The critical coupling of a confined well on the line

(a) A particle on the line is kept in |x| < 1, with ψ = 0 at |x| = 1. It has H = p² − λv, with ħ = 1 and v = |x|. Enclose the coupling λ₁ above which it has a negative level.
(b) As in (a), with v = x².
(c) As in (a), with v = x⁴.

Bounds are rounded outwards (lower ones down, upper ones up), and β is rounded up. Gaps and percentages come from the rounded numbers as printed.

(a) The lowest state f is even, so work on 0 < x < 1. The wall sets f(1) = 0. Let G invert f ↦ −f″; here Gxⁿ = (1 − xⁿ⁺²)/((n + 1)(n + 2)). Then 1/λ₁ is the top eigenvalue of the positive Birman–Schwinger operator K = Gv. The trace of K is (Gv)(0) = 1/6, so λ₁ ≥ 6.

For f > 0 and g = Kf, −g″ = vf, so Barta's inequality and the Rayleigh quotient of g give inf f/g ≤ λ₁ ≤ ∫vfg/∫vg². Integrals use ∫xⁿ = 1/(n + 1) with the weight.

With f = 1 − x², vf = x − x³ and g = (1/60)h, where h = 7 − 10x³ + 3x⁵.
  (7 + 7x + 7x² − 3x³ − 3x⁴)(f/g − 15/2) = 15/2 + 15x/2 − 105x²/2 + 45x³/2 + 45x⁴/2 = x(x − 7/10)²(54 + 45x/2) + (483/40)(x − 632/805)² + 2307/40250 ≥ 0
  ∫vfh = 7/2 − 7/4 − 2 + 13/7 − 1/3 = 107/84
  ∫vh² = 49/2 − 28 + 6 + 25/2 − 6 + 3/4 = 39/4
So λ₁ ≥ 15/2 = 7.5 and λ₁ ≤ 60·(107/84)/(39/4) = 2140/273 < 7.8389.

By the trace, K's other eigenvalues are at most 1/6 − 273/2140 ≤ 0.04 = β. This f has ∫vf² = 1/2 − 1/2 + 1/6 = 1/6, and Temple's inequality for K gives λ₁ ≥ (∫vfg − β∫vf²)/(∫vg² − β∫vfg) = (107/5040 − 0.04·(1/6))/(13/4800 − 0.04·(107/5040)) = 7340/937 > 7.8335.

So 7.8335 ≤ λ₁ ≤ 7.8389, a gap of 0.069% of λ₁ itself. Numerically (uncertified) λ₁ ≈ 7.83735. On the same scale the lower bounds 6.0000, 7.5000 and 7.8335 miss it by 23%, 4.3% and 0.049%, and the upper by 0.020%.

(b) The trace of K is (Gv)(0) = 1/12, so λ₁ ≥ 12.

With f = 1 − x², vf = x² − x⁴ and g = (1/60)h, where h = 3 − 5x⁴ + 2x⁶.
  (3 + 3x² − 2x⁴)(f/g − 29/2) = 33/2 − 87x²/2 + 29x⁴ = 29(x² − 3/4)² + 3/16 ≥ 0
  ∫vfh = 1 − 3/5 − 5/7 + 7/9 − 2/11 = 976/3465
  ∫vh² = 3 − 30/7 + 4/3 + 25/11 − 20/13 + 4/15 = 5248/5005
So λ₁ ≥ 29/2 = 14.5 and λ₁ ≤ 60·(976/3465)/(5248/5005) = 3965/246 < 16.118.

By the trace, K's other eigenvalues are at most 1/12 − 246/3965 ≤ 0.022 = β. This f has ∫vf² = 1/3 − 2/5 + 1/7 = 8/105, and Temple's inequality for K gives λ₁ ≥ (∫vfg − β∫vf²)/(∫vg² − β∫vfg) = (244/51975 − 0.022·(8/105))/(328/1126125 − 0.022·(244/51975)) > 16.056.

So 16.056 ≤ λ₁ ≤ 16.118, a gap of 0.39% of λ₁ itself. Numerically (uncertified) λ₁ ≈ 16.1010. On the same scale the lower bounds 12.000, 14.500 and 16.056 miss it by 25%, 9.9% and 0.28%, and the upper by 0.11%.

(c) The trace of K is (Gv)(0) = 1/30, so λ₁ ≥ 30.

With f = 1 − x², vf = x⁴ − x⁶ and g = (1/840)h, where h = 13 − 28x⁶ + 15x⁸.
  (13 + 13x² + 13x⁴ − 15x⁶)(f/g − 69/2) = 783/2 − 897x²/2 − 897x⁴/2 + 1035x⁶/2 = (x² − 9/10)²(483 + 1035x²/2) + 27/100 + 69x²/40 ≥ 0
  ∫vfh = 13/5 − 13/7 − 28/11 + 43/13 − 1 = 2528/5005
  ∫vh² = 169/5 − 728/11 + 30 + 784/17 − 840/19 + 75/7 = 1273344/124355
So λ₁ ≥ 69/2 = 34.5 and λ₁ ≤ 840·(2528/5005)/(1273344/124355) < 41.44.

By the trace, K's other eigenvalues are at most 1/30 − 21554/893095 ≤ 0.0092 = β. This f has ∫vf² = 1/5 − 2/7 + 1/9 = 8/315, and Temple's inequality for K gives λ₁ ≥ (∫vfg − β∫vf²)/(∫vg² − β∫vfg) = (316/525525 − 0.0092·(8/315))/(6632/457004625 − 0.0092·(316/525525)) > 40.94.

So 40.94 ≤ λ₁ ≤ 41.44, a gap of 1.2% of λ₁ itself. Numerically (uncertified) λ₁ ≈ 41.305. On the same scale the lower bounds 30.00, 34.50 and 40.94 miss it by 27%, 16% and 0.88%, and the upper by 0.33%.